The ground-state spin of Fe₆ as a face-sharing double cubane

All 6 sites are Fe³⁺ (s = 5/2). H = Σ J Sᵢ·Sⱼ over 11 bonds (model values, cm⁻¹):
J = 20 on 1–2, 3–4, 5–6
J = 10 on 1–3, 1–4, 1–5, 1–6, 2–3, 2–4, 2–5, 2–6
Without diagonalizing, which total spin from 0 to 15 has the least energy E(S)? M is the total Sᶻ.

Bounds are rounded outwards (lower ones down, upper ones up) unless marked “about”. Differences come from the printed bounds.

Lieb–Mattis fails on the loop 1–2–3–1, with its 3 antiferromagnetic bonds. A best collinear state turns 2, 3, 5 down and frustrates 1–4, 1–6, 2–3, 2–5, for an energy −875 + 2×250 = −375 and |M| = 0.

S(A) sums the spins on the sites A, and a ⊗ b → c gives the sizes of two spins and of their sum. In a coupled state Sᵢ acts as gᵢS(A) (projection theorem), with g = 1 at first. Joining A to B adds the energy K times the product S(A)·S(B), where K = Σ J gᵢgⱼ over the bonds between them:
  S₅ with S₆, 5/2 ⊗ 5/2 → 0: product (0 − 8.75 − 8.75)/2 = −8.75, K = 20, energy −175.
  S₃ with S₄, 5/2 ⊗ 5/2 → 0: product (0 − 8.75 − 8.75)/2 = −8.75, K = 20, energy −175.
  S₁ with S₂, 5/2 ⊗ 5/2 → 0: product (0 − 8.75 − 8.75)/2 = −8.75, K = 20, energy −175.
So min E ≤ −3×175 = −525, with S = 0. DMRG finds nothing lower, which leaves E(0) ≤ −525. Any sector with a lower bound above that is out.

Split H − 20M into solvable pieces, whose minima add up to a lower bound. M′ is a piece's own M:
  10 S₃·S₄ − 10M′ is least at 5/2 ⊗ 5/2 → 0: 10×(−8.75) − 10×0 = −87.5; likewise S₅·S₆
  5 S(1,2,3,4)² − 10M′ is least at spin 0: 5×0 − 10×0 = 0; likewise S(1,2,5,6)²
Bonds in several pieces get their full J: 2×10 = 20 on 1–2, 3–4 (and bonds equivalent by symmetry). The pieces' fields total 2×10 = 20 on every site. Subtract the squares' s(s+1) terms, 350. The sum is −2×87.5 − 350 = −525, so at M = S, E(S) ≥ −525 + 20S. That reaches −525 at S = 0, and excludes S ≥ 1.

A moment bound minimizes ⟨H⟩ requiring only ⟨O†O⟩ ≥ 0 for spin polynomials O of a given degree (at degree 3, scalars and vectors on connected sites), and that S² acts as S(S+1) in the moments used. Optimality adds two facts about a sector's lowest state: ⟨[H, Sᵢ·Sⱼ×Sₖ]⟩ = 0, and ⟨[O, [H, O]]⟩ ≥ 0 for O = Σ c Sᵢ·Sⱼ. Certified bounds on E(S) (costs are for S = 0):
S | multiplets | degree 1 (4 moments, <0.1 s) ≥ | degree 2 (24, <0.1 s) ≥ | + optimality (24, <0.1 s) ≥ | + degree 3 (86, 0.9 s) ≥ | trial ≤
0 | 111 | −525.01 | −525.01 | −525.01 | −525.01 | −525.00
1 | 315 | −515.01 | −510.00 | −510.00 | −509.89 | −504.99
The spins not listed are already excluded.

The pieces' line gives E(0) ≥ −525 and E(1) ≥ −505. E(0) is exactly −525 cm⁻¹. So the ground state has S = 0, as the collinear state suggests. The lowest level of another spin lies between −505 + 525 = 20 and −504.99 + 525 = 20.01 cm⁻¹ higher. In H − hM, no higher spin crosses before h = 20 cm⁻¹, about 21 T at g = 2 (0.9337 cm⁻¹ per tesla).

Uncertified, symmetrized ⟨Sᵢ·Sⱼ⟩ at S = 0 in the last relaxation (trial state in brackets), for one bond of each symmetry class: −8.75 (−8.75) on 1–2, 0.00 (0.00) on 1–3, −8.75 (−8.75) on 3–4.